Branching on symmetry in a 2-RDM bound: the valence electrons of germylene with its Ge–H3 bond stretched to 3.15 Å

Germylene (GeH₂, SMILES [GeH2]), with its Ge–H3 bond stretched from 1.61 to 3.15 Å. Bond lengths in Å: Ge–H2 1.61. We keep 6 electrons in 6 localized RHF/def2-SVP orbitals, and freeze the other 28. Filled in the mean field: 1 = σ(Ge–H2), 2 = s(Ge), 3 = σ(Ge–H3). Empty: 4 = p(Ge), 5 = σ*(Ge–H3), 6 = σ*(Ge–H2).

H = Σ h_pq E_pq + ½ Σ (pq|rs)(E_pq E_rs − δ_qr E_ps), where E_pq = a_p†a_q + b_p†b_q, and a and b annihilate up and down electrons. Our bounds are for this finite model, defined by these rounded integrals, with h_pq = h_qp, (pq|rs) = (qp|rs) = (rs|pq) and all others zero. Repulsion integrals under 6 were replaced by their mean field. All energies are in millihartree.
h11 = −2055, h22 = −1937, h33 = −1455, h44 = −1658, h55 = −1536, h66 = −1504, h12 = −167, h13 = −13, h15 = −17, h16 = −27, h23 = −42, h25 = −56, h26 = −106, h35 = −164, h36 = −24, h56 = −6
(11|11) = 549, (11|22) = 283, (11|33) = 201, (11|44) = 300, (11|55) = 255, (11|66) = 463, (22|22) = 436, (22|33) = 212, (22|44) = 361, (22|55) = 297, (22|66) = 317, (33|33) = 372, (33|44) = 206, (33|55) = 317, (33|66) = 202, (44|44) = 362, (44|55) = 270, (44|66) = 306, (55|55) = 330, (55|66) = 260, (66|66) = 436
(12|12) = 14, (14|14) = 16, (15|15) = 11, (16|16) = 116, (23|23) = 17, (24|24) = 73, (25|25) = 50, (26|26) = 42, (34|34) = 6, (35|35) = 122, (36|36) = 6, (45|45) = 15, (46|46) = 19, (56|56) = 14
(11|12) = 30, (11|13) = −6, (11|16) = −93, (11|26) = 62, (11|35) = 62, (11|36) = 12, (22|16) = 56, (22|23) = −6, (22|26) = −22, (22|35) = 85, (22|56) = −9, (33|12) = 6, (33|13) = 7, (33|15) = 8, (33|16) = 15, (33|23) = 16, (33|25) = 28, (33|26) = 6, (33|35) = −93, (33|56) = 15, (44|12) = 15, (44|16) = 40, (44|26) = 14, (44|35) = 69, (55|12) = 11, (55|16) = 30, (55|23) = 8, (55|25) = 15, (55|26) = 10, (55|35) = −20, (55|56) = 7, (66|12) = 16, (66|16) = −70, (66|26) = 37, (66|35) = 64, (66|36) = 10
(12|16) = 9, (12|26) = 22, (13|15) = 7, (13|25) = 6, (13|56) = 7, (14|24) = 14, (14|46) = 15, (15|23) = 6, (15|25) = 10, (15|36) = 6, (15|56) = 11, (16|26) = −12, (16|35) = 14, (23|25) = 29, (23|56) = 6, (24|46) = 16, (25|56) = 11, (34|45) = 9, (35|36) = 8, (35|56) = −8, (36|56) = 7

We want a narrow window on the energy E of the lowest singlet. Does symmetry help more than further positivity conditions? The variational 2-RDM (two-electron reduced density matrix) lower bound, or bootstrap, is a semidefinite program. Its unknowns are the one- and two-body moments (expectation values), and it minimizes ⟨H⟩ under conditions that the true state meets. The moments that it finds, the minimizer, need not be those of any state. They can be taken real, and averaged over spin rotations and the changes of orbitals' signs that leave H unchanged. We start with the sum rules ⟨N⟩ = 6, ⟨E_pq N⟩ = 6⟨E_pq⟩ and ⟨S²⟩ = 0, and with ⟨O†O⟩ ≥ 0 for every O that removes two electrons (the P condition), adds two (Q) or moves one (G). Our plan from the start is to branch on a symmetry. In the first step we compare that with some cheap conditions, and then we set a target for the gap. At each later step we try further conditions, going on to larger ones, up to a limit, if none gains much. We shortlist them by their results, and from that list keep the cheapest that meets the target, or else the cheapest that gains at least half as much as the best.

For orbital 1, say, α1 = a1†a1, β1 = b1†b1, α1′ = 1 − α1, n1 = E11, m1 = 2 − n1, S1 is its spin, and s1 projects on single occupation. A configuration lists the number of electrons in each orbital. The upper bound comes from a trial state, here the lowest singlet eigenvector, at −6897.029. Its main configurations, with their weights rounded down, are 222000 78.6%, 220020 15.4%, 221010 2.0%, 202200 1.3%, 022002 0.99%, 200220 0.30%. Numbers are computed in floating point unless they are called proved. Proved bounds are rounded outwards. Unproved energies and gains can be off by 1 in their last digit, as we round them so that they add up. Working uses the printed numbers, an expectation value given without working uses the unrounded moments, and a 0 may be a small number rounded.

Step 1. P, Q and G give −6904.796, which leaves a gap of 7.767. We show a few of the moments, rounded, in units of 10⁻⁴. We mostly pick ones that differ a lot from the trial state's, or that a test below depends on.
moment | meaning | trial state | minimizer
n4 | electrons in p(Ge) | 370 | 1885
m1m2 | holes in σ(Ge–H2) times holes in s(Ge) | 30 | 366
m1n6 | holes in σ(Ge–H2) times electrons in σ*(Ge–H2) | 545 | 732
m3n4 | holes in σ(Ge–H3) times electrons in p(Ge) | 146 | 2372
S3·S4 | spin correlation of σ(Ge–H3) and p(Ge) | 0 | −815
E52 | an electron from s(Ge) to σ*(Ge–H3) | 155 | 280
E53 | an electron from σ(Ge–H3) to σ*(Ge–H3) | 1033 | 328
Against the trial state, the minimizer changes the terms of H that move no electrons by +17.42. Among the others, it saves most on moving an electron from σ(Ge–H3) to σ*(Ge–H3) (−15.78).
With K = n4 + n5 + n6 electrons excited, ⟨K(K − 1)⟩/⟨K⟩ would be 1 for double excitations alone. It is 1.07 in the trial state and 1.34 in the minimizer, whose excitations come in larger bunches.

To find the numbered tests, we scan thousands of simple inequalities at the minimizer, and pick a few that it breaks, favouring short ones with a large estimated gain. For contrast, we sometimes add one that it meets.

Erdahl's T2 condition is ⟨O†O + OO†⟩ ≥ 0 for any sum O of products of a creator followed by two annihilators. The three-body terms cancel.
(1) This tests the amplitude for moving a pair from σ(Ge–H2) to s(Ge) with the T2 operators u = b2†a1a6, v = b2†a1a2 and w = b1†a2a6, writing (u,v) for ⟨u†v + vu†⟩.
(u,u) = ⟨α1β2′α6 + α1′β2α6′⟩ = ⟨α1′ − α1′β2′ − α1′α6 + β2′α6⟩ = 193 − 95 − 183 + 93 = 8
(v,v) = ⟨α1α2β2′ + α1′α2′β2⟩ = ⟨β2′ + α1′α2′ − α1′β2′ − α2′β2′⟩ = 356 + 88 − 95 − 325 = 24
(w,w) = ⟨β1′α2α6 + β1α2′α6′⟩ = ⟨α2′ − β1′α2′ + β1′α6 − α2′α6⟩ = 356 − 95 + 183 − 94 = 350
(u,v) = ⟨−a6†a2α1′ + a6†a2β2′⟩ = −8 + (−14) = −22
(u,w) = ⟨−a2†b2†b1a1⟩ = −118
(v,w) = ⟨a6†b2†b1a1⟩ = 10
For O = 7u + 3v + 2w, (O,O) = 49(8) + 9(24) + 4(350) + 42(−22) + 28(−118) + 12(10) = −2100, which is impossible. The trial state gives 742.

Braces limit O to some orbitals. Three sets in braces give the orbitals for each of O's three factors. Doublet or quartet limits O to that spin.
A condition's cost is its number of Lagrange multipliers: one for an equation or inequality, and r(r + 1)/2 for each spin block with r rows, which makes 2034 for P, Q and G. Its least eigenvalue is that of its matrix at the current minimizer, in the moments' units, with a row for each distinct product of operators. Its gain is the rise in the bound when we add it and solve again.
To search for good orbitals for a type of condition, we estimate the gains of many choices, solve with up to three of the most promising, and list the best. Other candidates may just take the orbitals of a numbered test. In all we solve with 10 conditions, and list 4.
condition | cost | least eigenvalue | gain
quartet T2 on {2,3,5} | 45 | −128 | 0.670
T2 on {2,3,5}†{4}{2,3} | 99 | −93 | 0.551
T2 on {1,2,6} | 423 | −51 | 0.921
quartet T2 on {3,5,6}†{1,3,5,6}{2,3,5,6} | 465 | −125 | 2.218

Now consider symmetry. Every term of H changes the number of electrons in {4} by an even amount, so an eigenstate can be taken to have a definite parity there, which is that of the number of singly occupied orbitals.
{4} is even in the trial state, which requires −s4 = 0. The minimizer has ⟨−s4⟩ = −1246, which shows that it mixes in the other parity.

We can ask that a few orbitals have a positive reduced density matrix, with only the electron numbers and spins that the other orbitals can complete. Its higher moments are new unknowns, shared with any other condition on those orbitals.
We can add the density matrix of such a set with both parities, or branch: solve once with only its even states and once with only its odd ones, and take the lower of the two bounds.
orbitals | both parities | even | odd | gain
{4} | −6904.796 | −6902.756 | −6890.336 | 2.040
As planned, we branch on {4}, which gains less than the best of the conditions above, even though we put a low cap on their cost. Adding all of T1 instead, as defined below, would gain 5.691 at a cost of 2695. The odd branch is already above the trial state, so only the even one needs more work, and its gap is 5.727. We set a target of 0.5. From now on, a density matrix keeps only the states that can occur in that branch.

Step 2.
moment | meaning | trial state | minimizer
m1n6 | holes in σ(Ge–H2) times electrons in σ*(Ge–H2) | 545 | 710
m2m3 | holes in s(Ge) times holes in σ(Ge–H3) | 172 | 811
m3n4 | holes in σ(Ge–H3) times electrons in p(Ge) | 146 | 844
E21² | a pair from σ(Ge–H2) to s(Ge) | 116 | 221
E61² | a pair from σ(Ge–H2) to σ*(Ge–H2) | −2211 | −2450
⟨K(K − 1)⟩/⟨K⟩ is 1.45, against 1.07 in the trial state.

T1 is like T2, but for products of three annihilators. The negative eigenvalues of the whole T1 matrix, over spin orbitals, add up to −2425 in those units, with most weight on products of the orbitals 245 (12%), 136 (11%), 126 (8%) and 345 (7%). Those of T2 add up to −10320, led by 3†25 (5%), 5†35 (4%), 2†35 (3%) and 5†16 (3%).

(2) This tests the amplitude for moving a pair from σ(Ge–H2) to s(Ge) with the T1 operators u = a1b1a6 and v = a2b2a6.
(u,u) = ⟨α1β1α6 + α1′β1′α6′⟩ = ⟨α6 + α1′β1′ − α1′α6 − β1′α6⟩ = 193 + 165 − 176 − 179 = 3
(v,v) = ⟨α2β2α6 + α2′β2′α6′⟩ = ⟨α6 + α2′β2′ − α2′α6 − β2′α6⟩ = 193 + 281 − 65 − 65 = 344
(u,v) = ⟨a2†b2†b1a1⟩ = 110
For O = 5u − v, (O,O) = 25(3) + 344 − 10(110) = −681, which is impossible. The trial state gives 193.

A density matrix has a row for each allowed state. Higher moments are chosen to make the least eigenvalue as large as possible, even where kept conditions share them.
We solve with 17 conditions, and list 8.
condition | cost | least eigenvalue | gain
(2) with any coefficients | 3 | −29 | 0.426
quartet T2 on {1,2,6} | 45 | −32 | 0.422
density matrix of {1,2,6} | 104 | −4.1 | 1.775
(2) for every choice of orbitals | 120 | – | 0.423
T1 on {4}{2,3,6}{2,3,5,6} | 141 | −102 | 1.097
T1 on {1,2,4,6} | 220 | −47 | 1.126
quartet T2 on {1,2,3,5,6}†{2,5,6}{3,5,6} | 465 | −112 | 2.429
quartet T2 on {3,5,6}†{1,3,5,6}{2,3,5,6} | 465 | −91 | 2.112
We keep the density matrix of {1,2,6}, and the gap falls to 3.952.

Step 3.
moment | meaning | trial state | minimizer
m2m3 | holes in s(Ge) times holes in σ(Ge–H3) | 172 | 741
m2n4 | holes in s(Ge) times electrons in p(Ge) | 718 | 1021
m2n5 | holes in s(Ge) times electrons in σ*(Ge–H3) | 240 | 757
m3n4 | holes in σ(Ge–H3) times electrons in p(Ge) | 146 | 726
E42² | a pair from s(Ge) to p(Ge) | −2628 | −2899
⟨K(K − 1)⟩/⟨K⟩ is 1.38, against 1.07 in the trial state.

The negative eigenvalues of T1 add up to −2140, led by 245 (11%), 136 (10%), 126 (9%) and 345 (9%). Those of T2 add up to −8809, led by 3†25 (5%), 2†35 (4%), 5†35 (4%) and 5†16 (3%).

(3) This tests the amplitude for moving an electron from s(Ge) to σ*(Ge–H3) with the T1 operators u = b2a4a5, v = a2b2a4, w = b2a3a4 and x = a3a4b5.
(u,u) = ⟨β2α4α5 + β2′α4′α5′⟩ = ⟨β2′ − β2′α4 − β2′α5 + α4α5⟩ = −9, which is already impossible
(v,v) = ⟨α2β2α4 + α2′β2′α4′⟩ = ⟨α4 + α2′β2′ − α2′α4 − β2′α4⟩ = 39
(w,w) = ⟨β2α3α4 + β2′α3′α4′⟩ = ⟨α4 + β2′α3′ − β2′α4 − α3′α4⟩ = 44
(x,x) = ⟨α3α4β5 + α3′α4′β5′⟩ = ⟨α3′ − α3′α4 − α3′β5 + α4β5⟩ = 108
(u,v) = ⟨−a5†a2β2′ + a5†a2α4⟩ = 38
(u,w) = ⟨a5†a3β2′ − a5†a3α4⟩ = 27
(u,x) = ⟨−a3†b5†b2a5⟩ = 14
(v,w) = ⟨a3†a2β2′ − a3†a2α4⟩ = 8
(v,x) = ⟨−a3†b5†b2a2⟩ = −42
(w,x) = ⟨−b5†b2α3′ + b5†b2α4⟩ = −29
For O = 2u − v − w − x, (O,O) = 4(−9) + 39 + 44 + 108 − 4(38) − 4(27) − 4(14) + 2(8) + 2(−42) + 2(−29) = −287, which is impossible. The trial state gives 113. Mixing in 287/400 ≈ 72% of the trial state would repair it, so alone it can close at most that much of the gap.

We solve with 16 conditions, and list 8.
condition | cost | least eigenvalue | gain
(3) alone | 1 | – | 0.219
(3) with any coefficients | 10 | −45 | 0.261
quartet T2 on {2,3,5} | 45 | −63 | 0.336
T1 on {4}{2,3,6}{2,3,5,6} | 141 | −79 | 0.768
T1 on {2,3,4,5} | 220 | −66 | 0.499
quartet T2 on {1,2,3,5,6}†{2,5,6}{3,5,6} | 465 | −96 | 1.679
T2 on {1,2,3,5}†{3,5}{3,6} | 484 | −60 | 0.750
density matrix of {1,2,5,6} | 740 | −2.6 | 1.329
We keep quartet T2 on {1,2,3,5,6}†{2,5,6}{3,5,6}, and the gap falls to 2.273.

Step 4.
moment | meaning | trial state | minimizer
m2m3 | holes in s(Ge) times holes in σ(Ge–H3) | 172 | 492
m2n5 | holes in s(Ge) times electrons in σ*(Ge–H3) | 240 | 540
m3n4 | holes in σ(Ge–H3) times electrons in p(Ge) | 146 | 406
E42² | a pair from s(Ge) to p(Ge) | −2628 | −2783
E61² | a pair from σ(Ge–H2) to σ*(Ge–H2) | −2211 | −2280
Against the trial state, the minimizer changes the terms of H that move no electrons by +3.95. Among the others, it saves most on moving a pair from s(Ge) to p(Ge) (−1.13), then a pair from σ(Ge–H2) to σ*(Ge–H2) (−0.80), then two electrons from σ(Ge–H2) and σ(Ge–H3) to σ*(Ge–H3) and σ*(Ge–H2) (−0.78).
⟨K(K − 1)⟩/⟨K⟩ is 1.25, against 1.07 in the trial state.

The negative eigenvalues of T1 add up to −773, led by 245 (16%), 136 (16%), 235 (7%) and 135 (7%). Those of T2 add up to −3117, led by 5†16 (6%), 3†24 (6%), 5†35 (4%) and 2†16 (3%).

T2′ extends T2 by letting each of its two squares add its own single annihilators, on any of the same orbitals, to O.
We solve with 26 conditions, and list 9.
condition | cost | least eigenvalue | gain
T1 on {2,3,5} | 37 | −4.2 | 0.010
T2 on {1,2,3,5}†{3,5}{3,5} | 146 | −10 | 0.015
quartet T2 on {1,3,5,6} | 300 | −16 | 0.210
T1 on {3,5}{2,3,5}{1,2,3,6} | 328 | −29 | 0.250
quartet T2 on {1,2,3,5,6}†{1,5,6}{3,5,6} | 465 | −19 | 0.362
T2′ on {2,3,5} | 606 | −41 | 0.078
T1 on {1,2,5}{3,5,6}{1,2,3,6} | 721 | −31 | 0.535
T1 on {1,2,3,5,6} | 875 | −32 | 0.641
T2′ on {3,5,6}†{2,5}{1,2,3,5} | 1201 | −20 | 0.274
We keep quartet T2 on {1,2,3,5,6}†{1,5,6}{3,5,6}, and the gap falls to 1.911.

Step 5.
moment | meaning | trial state | minimizer
m2m3 | holes in s(Ge) times holes in σ(Ge–H3) | 172 | 496
m3n4 | holes in σ(Ge–H3) times electrons in p(Ge) | 146 | 465
n4n5 | electrons in p(Ge) times electrons in σ*(Ge–H3) | 137 | 438
E21 | an electron from σ(Ge–H2) to s(Ge) | 81 | 112
E42² | a pair from s(Ge) to p(Ge) | −2628 | −2781
⟨K(K − 1)⟩/⟨K⟩ is 1.25, against 1.07 in the trial state.

The negative eigenvalues of T1 add up to −480, led by 255 (10%), 235 (9%), 126 (9%) and 146 (9%). Those of T2 add up to −2276, led by 4†35 (5%), 5†34 (5%), 3†24 (4%) and 3†25 (4%).

(4) X = α1′ + α3′ − α6 takes integer values, so X(X − 1) ≥ 0.
⟨½X(X − 1)⟩ = ⟨α6 + α1′α3′ − α1′α6 − α3′α6⟩ = 178 + 21 − 146 − 44 = 9, so it holds. The trial state gives 16.9.

We solve with 12 conditions, and list 5.
condition | cost | least eigenvalue | gain
quartet T2 on {1,2,4,6} | 300 | −18 | 0.064
density matrix of {1,2,3,5} | 740 | −1.6 | 0.895
T1 on {1,2,3,5,6} | 875 | −29 | 0.413
T2 on {1,2,3,5,6}†{3,5}{2,3,5} | 940 | −43 | 0.160
quartet T2 on {2,3,4,5,6} | 1275 | −21 | 0.125
We keep the density matrix of {1,2,3,5}, and the gap falls to 1.016.

Step 6.
moment | meaning | trial state | minimizer
m2m3 | holes in s(Ge) times holes in σ(Ge–H3) | 172 | 286
m2n5 | holes in s(Ge) times electrons in σ*(Ge–H3) | 240 | 336
n4n6 | electrons in p(Ge) times electrons in σ*(Ge–H2) | 12 | 81
E42² | a pair from s(Ge) to p(Ge) | −2628 | −2702
E61² | a pair from σ(Ge–H2) to σ*(Ge–H2) | −2211 | −2237

The negative eigenvalues of T1 add up to −351, led by 245 (22%), 136 (20%), 126 (9%) and 146 (6%). Those of T2 add up to −1067, led by 3†24 (8%), 5†16 (7%), 4†16 (6%) and 6†24 (5%).

A triangle inequality says that the probabilities of an occupation pattern on three spin orbitals and of its opposite have a nonnegative sum.
We solve with 14 conditions, and list 8.
condition | cost | least eigenvalue | gain
T2 on {4}†{4}{6} | 4 | 0 | 0.000
all triangle inequalities | 440 | 0 | 0.000
T1 on {1,2,4,5,6} | 875 | −11 | 0.168
T1 on {1,2,3,5,6} | 875 | −16 | 0.124
T1 on {1,4}{1,2,3,6}{2,3,4,5,6} | 1264 | −15 | 0.176
quartet T2 on {1,2,3,5,6} | 1275 | −12 | 0.311
quartet T2 on {1,2,3,5,6}†{1,3,4,6}{2,3,4,6} | 1275 | −14 | 0.048
all of T1 | 2695 | −19 | 0.395
We keep quartet T2 on {1,2,3,5,6}, and the gap falls to 0.705.

We stop here, at our limit of six steps.

The bound falls short of the target. Without branching, the same additions and the density matrix of {4} with both parities would leave 0.909. For comparison, the even branch would leave 1.460 with all of T1 at a cost of 2695, or 0.069 with all of T2′ at a cost of 30201.

For the conditions that we kept, the Lagrange multipliers write H as a constant plus terms with nonnegative expectation values (a sum-of-squares certificate, too long to print). Rounding them and the trial state, checking in exact arithmetic and rounding the result outwards proves that the odd branch is at least −6890.336, and that −6897.734 ≤ E ≤ −6897.028.
Evaluating the certificate in the trial state shows where the remaining gap is, rounded so as to add up: 0.074 in P, 0.126 in Q, 0.094 in G, 0.071 in the density matrix of {1,2,6}, 0.119 in the density matrix of {1,2,3,5} and 0.221 in quartet T2 on {1,2,3,5,6}. The other conditions have under 0.001 each.